Gap between bands −2 and −1 of a Dirac cone in a centred rectangular superlattice with plane group cm

In the infinite plane, H = σ·p + U + mσz with p = −i∇ and

U = −0.8 C₁
m = 0.3 + 0.6 C₂
C₁ = cos x cos y
C₂ = sin 2y

The coordinates are the phases of the reciprocal basis vectors b₁ and b₂, the second anticlockwise of the first, and energies are in units of ħ|b₁| times the cone's velocity. Reciprocal vectors G = (h, j) have integer entries with h + j even, and |G|² = h² + 0.75j². Number the bands in order as …, −1, 1, …, continuing from the bare cones. Bound Δ = min E₋₁(k) − max E₋₂(k).

Bounds, including those on ‖W‖ and |k| below, are rounded outwards (lower ones down, upper ones up). Percentages and bounds on Δ come from the printed numbers.

Subdivision bounds the two entries of W = U + mσz: −0.92 ≤ 0.3 − 0.8 C₁ + 0.6 C₂ ≤ 1.52 and −1.52 ≤ −0.3 − 0.8 C₁ − 0.6 C₂ ≤ 0.92. So ‖W‖ ≤ 1.52.

H has no lowest level, so a truncated matrix A gives no bound by itself. In the window |E| < 1.3, and for |k| ≤ 0.875, an omitted wave keeps a margin d = |G| − 0.875 − 1.52 − 1.3. If every d is positive, the omitted block of H − E has an inverse between ±1/d, even while W is being switched on. So by the Schur complement, with N states kept, bands −2 and −1 lie between levels N/2 − 1 and N/2 of A − R and the same levels of A + R, where R = Σ W|p⟩⟨p|W/d over the omitted states. A bound counts only if it falls inside the window. Where a coarse search puts the edges:

states | least d | E₋₂ at (3/8, 2/3), in A | certified | E₋₁ at (−7/12, 0), in A | certified
18 | (√7 − 0.875) − 2.82 ≈ −1.05 | −0.7246 | no bound | −0.5527 | no bound
46 | (√15.75 − 0.875) − 2.82 ≈ 0.27 | −0.7196 | [−0.724, −0.713] | −0.5465 | [−0.5497, −0.5405]
82 | (√25.75 − 0.875) − 2.82 ≈ 1.38 | −0.71937 | [−0.71941, −0.71933] | −0.54628 | [−0.54631, −0.54625]

In A, E₋₂ is too low with 18 or 46 states, and E₋₁ is too low with 18 or 46 states. The lattice's symmetries, with the spin turned to match and time reversed for each reflection, leave 1/2 of the zone, a quadrilateral with corners (7/8, 0), (1/8, 1), (−1/8, 1) and (−7/8, 0).

k | bare cones | E₋₂ | E₋₁
(0, 0) | −1.32, 0 | [−1.125, −1.124] | [−0.217, −0.216]
(1/2, 1/2) | −0.66, −0.66 | [−0.725, −0.724] | [−0.525, −0.524]
(0, 1) | −0.87, −0.87 | [−0.910, −0.909] | [−0.515, −0.513]
(7/8, 0) | −0.88, −0.88 | [−0.970, −0.969] | [−0.512, −0.511]
(1/8, 1) | −0.88, −0.88 | [−0.833, −0.832] | [−0.533, −0.531]

A is affine in k. On a triangle, the top Ritz value of A + R in the centre's states up to band −2 is convex, and so greatest at a corner. Six triangles give E₋₂ ≤ −0.527:

corners | top Ritz value there
(0, 0), (−1/2, 1/2), (−7/8, 0) | −1.032, −0.646, −0.527
(0, 0), (−1/8, 1), (−1/2, 1/2) | −1.034, −0.840, −0.657
(3/8, 1/2), (−1/8, 1), (0, 0) | −0.727, −0.824, −1.065
(3/8, 1/2), (1/8, 1), (−1/8, 1) | −0.686, −0.820, −0.927
(7/8, 0), (1/8, 1), (3/8, 1/2) | −0.702, −0.637, −0.740
(7/8, 0), (3/8, 1/2), (0, 0) | −0.665, −0.723, −1.044

For E₋₁, add to A − R a large multiple of the projector on the centre's states up to band −2. By its rank, the least eigenvalue is still at most the level that bounds E₋₁. That is concave, and so least at a corner. Six triangles give E₋₁ ≥ −0.789:

corners | least eigenvalue there
(0, 0), (−1/2, 1/2), (−7/8, 0) | −0.252, −0.592, −0.789
(0, 0), (−1/8, 1), (−1/2, 1/2) | −0.275, −0.636, −0.580
(3/8, 1/2), (−1/8, 1), (0, 0) | −0.516, −0.652, −0.256
(3/8, 1/2), (1/8, 1), (−1/8, 1) | −0.565, −0.554, −0.549
(7/8, 0), (1/8, 1), (3/8, 1/2) | −0.679, −0.697, −0.511
(7/8, 0), (3/8, 1/2), (0, 0) | −0.734, −0.516, −0.261

Conversely, E₋₂ ≥ −0.70784 at about (−0.576, 0.303) and E₋₁ ≤ −0.57066 at about (−0.678, 0.008), both found by the bisection below, so Δ ≤ 0.13718. The slack is the distance to that, as a share of its size. Now bisect the worst cell repeatedly, each half keeping its parent's bound if that is better.

triangles | max E₋₂ ≤ | min E₋₁ ≥ | Δ ≥ | slack | time
6 + 6 | −0.527 | −0.789 | −0.262 | 291% | 0.2 s
24 + 24 | −0.682 | −0.590 | 0.092 | 33% | 0.8 s
100 + 100 | −0.70728 | −0.57077 | 0.13651 | 0.49% | 2.8 s
400 + 100 | −0.70775 | −0.57077 | 0.13698 | 0.15% | 7.7 s

So 0.13698 ≤ Δ ≤ 0.13718. Discarding the cells whose bounds rule them out puts the maximum within 0.13 of (−0.576, 0.303) and the minimum within 0.16 of (−0.678, 0.008), up to symmetry.